Bottom of the lowest band, from local energies, in an orthorhombic lattice with space group Pbam

A particle in the infinite continuum has H = −∇² + V, where

V = −0.3 C₁ − 0.2 C₂ + 0.1 C₃
C₁ = cos z
C₂ = cos x cos y cos z
C₃ = sin 2x sin y

The coordinates are the phases bᵢ·r of the cell's reciprocal basis, so ∇² = ∂x² + 1.5∂y² + 0.5∂z², with energies in units of ħ²b₁²/2m. Reciprocal vectors G = (h, j, l) have integer entries, and |G|² = h² + 1.5j² + 0.5l². Bound the least energy E₀, which is measured from V's mean.

Bounds are rounded outwards (lower ones down, upper ones up). Percentages come from the printed numbers.

Term by term V ≥ −(0.3×1 + 0.2×1 + 0.1×1) = −0.6, and subdividing the cell proves V ≥ v = −0.501. To improve on E₀ ≥ −0.501, write H = (∇ + ∇S)†·(∇ + ∇S) + ε, with S real and periodic. Here ε = V + ∇²S − |∇S|² is the local energy of exp(−S). The first term is nonnegative and annihilates exp(−S), so min ε ≤ E₀ ≤ max ε (Barta).

Build S from C₁, C₂ and C₃. Each symmetrized wave C below has −∇²C = tC, so its coefficient in ∇Cᵢ·∇Cⱼ is that in CᵢCⱼ times (tᵢ + tⱼ − t)/2.

wave | t | size at most
C₁ | 0.5 | 1
C₂ | 3 | 1
C₃ | 5.5 | 1
C₄ = cos 2z | 2 | 1
C₅ = cos x cos y | 2.5 | 1
C₆ = cos 2x | 4 | 1
C₇ = cos x cos y cos 2z | 4.5 | 1
C₈ = sin 2x sin y cos z | 6 | 1
C₉ = cos 2x cos 2z | 6 | 1
C₁₀ = cos 2y | 6 | 1
C₁₁ = sin x sin 2y cos z | 7.5 | 1
C₁₂ = cos 2y cos 2z | 8 | 1
C₁₃ = cos 2x cos 2y | 10 | 1
C₁₄ = cos 2x cos 2y cos 2z | 12 | 1
C₁₅ = sin 3x sin 2y cos z | 15.5 | 1
C₁₆ = cos 4x | 16 | 1
C₁₇ = cos 4x cos 2y | 22 | 1

C₁² = 1/2 + (1/2) C₄, so |∇C₁|² = 1/4 − (1/4) C₄
C₁C₂ = (1/2) C₅ + (1/2) C₇, so ∇C₁·∇C₂ = (1/4) C₅ − (1/4) C₇
C₁C₃ = C₈, so ∇C₁·∇C₃ = 0
C₂² = 1/8 + (1/8) C₄ + (1/8) C₆ + (1/8) C₉ + (1/8) C₁₀ + (1/8) C₁₂ + (1/8) C₁₃ + (1/8) C₁₄, so |∇C₂|² = 3/8 + (1/4) C₄ + (1/8) C₆ − (1/8) C₁₂ − (1/4) C₁₃ − (3/8) C₁₄
C₂C₃ = (1/4) C₁₁ + (1/4) C₁₅, so ∇C₂·∇C₃ = (1/8) C₁₁ − (7/8) C₁₅
C₃² = 1/4 − (1/4) C₁₀ − (1/4) C₁₆ + (1/4) C₁₇, so |∇C₃|² = 11/8 − (5/8) C₁₀ + (5/8) C₁₆ − (11/8) C₁₇

For S = s₁C₁ + s₂C₂ + s₃C₃, ε has mean −0.25 s₁² − 0.375 s₂² − 1.375 s₃², and its terms include C₁ times −0.3 − 0.5 s₁, C₂ times −0.2 − 3 s₂ and C₃ times 0.1 − 5.5 s₃.

The coefficients −0.6, −1/15 and 1/55 would make ∇²S cancel V. Tuned for a term-by-term estimate, S = −0.43 C₁ − 0.067 C₂ + 0.018 C₃ gives
ε = −0.048353875 − 0.085 C₁ + 0.001 C₂ + 0.001 C₃ + 0.04510275 C₄ − 0.014405 C₅ − 0.000561125 C₆ + 0.014405 C₇ + 0.0002025 C₁₀ + 0.0003015 C₁₁ + 0.000561125 C₁₂ + 0.00112225 C₁₃ + 0.001683375 C₁₄ − 0.0021105 C₁₅ − 0.0002025 C₁₆ + 0.0004455 C₁₇.
The waves add up to at most 0.16811 in size, so E₀ ≥ −0.2165.

Tuned for the true minimum, S = −0.39 C₁ − 0.073 C₂ + 0.019 C₃ gives
ε = −0.04051975 − 0.105 C₁ + 0.019 C₂ − 0.0045 C₃ + 0.03669275 C₄ − 0.014235 C₅ − 0.000666125 C₆ + 0.014235 C₇ + 0.000225625 C₁₀ + 0.00034675 C₁₁ + 0.000666125 C₁₂ + 0.00133225 C₁₃ + 0.001998375 C₁₄ − 0.00242725 C₁₅ − 0.000225625 C₁₆ + 0.000496375 C₁₇.
At (0, π, 0), ε ≈ −0.1240, and subdivision proves −0.1245 ≤ ε ≤ 0.125 everywhere.

Since min ε is concave in S, it can be maximized numerically, and then proved by subdivision. The listed waves join S in order of their terms' sizes in the last ε above. The shortfall is measured from the upper end of −0.081546 ≤ E₀ ≤ −0.081545, which Ritz's method and a Schur complement give in 490 fully symmetric functions (the ground state is positive, so it has that symmetry).

waves in S | rounded coefficients of C₁, C₂, C₃ | E₀ ≥ | relative shortfall | time
C₁, C₂ and C₃ | −0.39, −0.073, 0.019 | −0.1244 | 53% | 0.1 s
+ C₄, C₅ | −0.51, −0.057, 0.018 | −0.0942 | 16% | 0.2 s
+ C₇, C₁₄, C₁₅ | −0.51, −0.057, 0.018 | −0.0926 | 14% | 0.7 s
+ C₆, C₁₁, C₁₂, C₁₃, C₁₇ | −0.51, −0.061, 0.018 | −0.0904 | 11% | 2.0 s
+ C₈, C₉, C₁₀, C₁₆ | −0.51, −0.063, 0.018 | −0.0901 | 10% | 0.6 s
+ 17 more from the previous row's ε | −0.56, −0.065, 0.018 | −0.08218 | 0.78% | 1.3 s

The dual of the first row minimizes the energy over densities subject only to the uncertainty relation ⟨−∇²⟩ ≥ (1/16) ⟨C₁⟩²/⟨1/4 − (1/4) C₄⟩ and those for other mixtures of C₁, C₂ and C₃. These means are uncertified:

mean of | relaxed density | ground state
C₁ | 0.57 | 0.47
C₂ | 0.097 | 0.019
C₃ | −0.004 | −0.009
−∇² | 0.066 | 0.065

Second-order perturbation theory gives −0.3²×(1/2)/0.5 − 0.2²×(1/8)/3 − 0.1²×(1/4)/5.5 ≈ −0.09212, which is provably too low, by about 13% of |E₀|.